Moment hierarchy for the transverse-field Ising ferromagnet on a six-coordinated hexagonal net, J = (−0.2, −1), h = 4

Spins 1/2 with Pauli matrices X, Y, Z sit on an infinite six-coordinated hexagonal net. Its 3D cell has six sites (A1 to A6), and A3(0,1,0) is A3 shifted by (0,1,0) cells. Each cell's 18 bonds form two symmetry classes:
class 1, J₁ = −0.2: A1–A2, A1–A6, A2–A6, A3–A4, A3–A5, A4–A5 (making triangles)
class 2, J₂ = −1: A1–A3(0,1,0), A1–A3(0,1,1), A1–A4(−1,0,0), A1–A4(−1,0,1), A2–A3, A2–A3(0,0,1), A2–A5(−1,0,0), A2–A5(−1,0,1), A4–A6, A4–A6(0,0,−1), A5–A6(0,−1,0), A5–A6(0,−1,−1) (making one-dimensional strands)
H = Σ J ZᵢZⱼ − h Σ Xᵢ counts each bond once, with h = 4. Bound the ground-state energy per site, e.

Bounds and proved ranges are rounded outwards (lower ends down, upper ends up), and a tiny safety margin can shift even round values. Gaps and percentages come from the printed numbers.

Let z₁, z₂ be the means of ⟨ZZ⟩ over each class and x that of ⟨X⟩ over the sites. Then e = −0.2 z₁ − 2z₂ − 4x. A site's X term anticommutes with its half of its bonds, of norm 2.2. Their squares add, so e ≥ −√(4² + 2.2²) ≥ −4.5651.

Any state bounds e from above. These repeat a unit along the given cell vectors, perhaps with commuting or disjoint gates on top, so that interval arithmetic can evaluate them on the infinite lattice.
optimized unit | repeated by | e ≤
six unentangled spins | (1,0,0) (0,1,0) (0,0,1) | −4.0181
six spins with 18 commuting gates exp(−iθSᶻSᶻ), one a bond, in local axes | (1,0,0) (0,1,0) (0,0,1) | −4.1228
one 16-site and one 2-site cluster | (1,1,−2) (1,0,0) (0,1,1) | −4.0987
one 12-site cluster joined by three 4-site gates | (1,0,0) (0,1,0) (0,0,2) | −4.1274

The matrix ⟨P†Q⟩ over any list of operators is positive semidefinite in every state. A ground state averaged over symmetries keeps its energy, so entries can be equated under translations and 24 point operations, and many vanish or coincide by spin symmetries and time reversal. Optimizing over the remaining entries, or moments, is a semidefinite program, whose dual certificate is verified in interval arithmetic. The list is centred on A1, with 1 included, and reach is the sum of an operator's sites' distances from the centre, in bonds. For example, with A1, A2, A3(0,1,0), A6 as sites 0 to 3, the matrix's real part includes
P \ Q | Z₀ | Z₁ | Z₂ | Z₃ | iY₀
Z₀ | 1 | z₁ | z₂ | z₁ | x
Z₁ | z₁ | 1 | ⟨Z₁Z₂⟩ | z₁ | 0
Z₂ | z₂ | ⟨Z₁Z₂⟩ | 1 | ⟨Z₂Z₃⟩ | 0
Z₃ | z₁ | z₁ | ⟨Z₂Z₃⟩ | 1 | 0
iY₀ | x | 0 | 0 | 0 | 1

rung | operators added (how many) | moments | e ≥ | relative gap to −4.1274 | uncertified z₁, z₂, x | seconds
1 | X, Y, Z to reach 1 (21); H's own bond strings to reach 1 (6) | 30 | −4.2222 | 2.3% | 0.18, 0.29, 0.90 | <0.1
2 | X, Y, Z to reach 3 (213); H's own bond strings to reach 4 (41) | 512 | −4.1467 | 0.47% | 0.06, 0.18, 0.94 | 0.5
3 | other Pauli strings on bonds to reach 2 (56) | 1074 | −4.1418 | 0.35% | 0.05, 0.17, 0.95 | 1
4 | X, Y, Z to reach 4 (441); other Pauli strings on bonds to reach 4 (328) | 4105 | −4.1395 | 0.29% | 0.04, 0.16, 0.95 | 38

Starting from rung 3's −4.1418, each group of operators is either dropped or extended by one shell, and the extensions' gains were used to choose rung 4:
operators | e ≥ if dropped | next reach (how many) | moments | e ≥ if extended
X, Y, Z | −4.2031 | 4 (441) | 1889 | −4.1404
H's own bond strings | −4.1418 | 5 (121) | 1567 | −4.1418
other Pauli strings on bonds | −4.1467 | 3 (280) | 2716 | −4.1406
Dropping X, Y, Z costs most, 0.0613 or 426% of that rung's gap. Of the extensions that were run, that of X, Y, Z gains most, 0.0014 or 9.7% of that rung's gap.

Rung 4 raises the −4.5651 found by hand to −4.1395, with a separate certificate that isn't printed. So −4.1395 ≤ e ≤ −4.1274, which is 0.1093 to 0.1214 below the unentangled state's −4.0181. Quantum Monte Carlo on 768 sites at temperature 1/10 gives an uncertified −4.1394 ± 0.0011. Minimizing and maximizing a mean under rung 3 and e ≤ −4.1274 bounds it too.
symmetry-averaged mean | rung 4, uncertified | best trial state | proved range
z₁ | 0.040 | 0.000 | −0.034 to 0.175
z₂ | 0.157 | 0.135 | 0.102 to 0.261
x | 0.955 | 0.964 | 0.894 to 0.980
ZZ on A1–A2(0,1,0) (2 steps) | 0.077 | not run | −0.001 to 0.206
ZZ on A1–A5(−1,0,0) (2 steps) | 0.023 | not run | −0.041 to 0.157
ZZ on A1–A2(0,0,1) (3 steps) | 0.017 | not run | −0.048 to 0.155
ZZ on A1–A5(−1,1,0) (3 steps) | 0.052 | not run | not run
ZZ on A1–A5(−1,0,−1) (4 steps) | 0.013 | not run | not run

At other values of h, rung 3 and a state with commuting gates, its repeating unit and angles chosen afresh for each row, give these bounds, beside the rung's uncertified means:
h | e ≥ | e ≤ | relative gap | z₁ | z₂ | x | ZZ on A1–A2(0,1,0)
1 | −2.3149 | −2.3140 | 0.039% | 0.95 | 0.95 | 0.23 | 0.95
2 | −2.6685 | −2.6609 | 0.29% | 0.76 | 0.78 | 0.48 | 0.77
3 | −3.2770 | −3.2554 | 0.66% | 0.42 | 0.48 | 0.74 | 0.45
5 | −5.1076 | −5.0995 | 0.16% | 0.03 | 0.11 | 0.98 | 0.04
6 | −6.0879 | −6.0835 | 0.072% | 0.02 | 0.09 | 0.98 | 0.02
8 | −8.0649 | −8.0631 | 0.022% | 0.01 | 0.06 | 0.99 | 0.01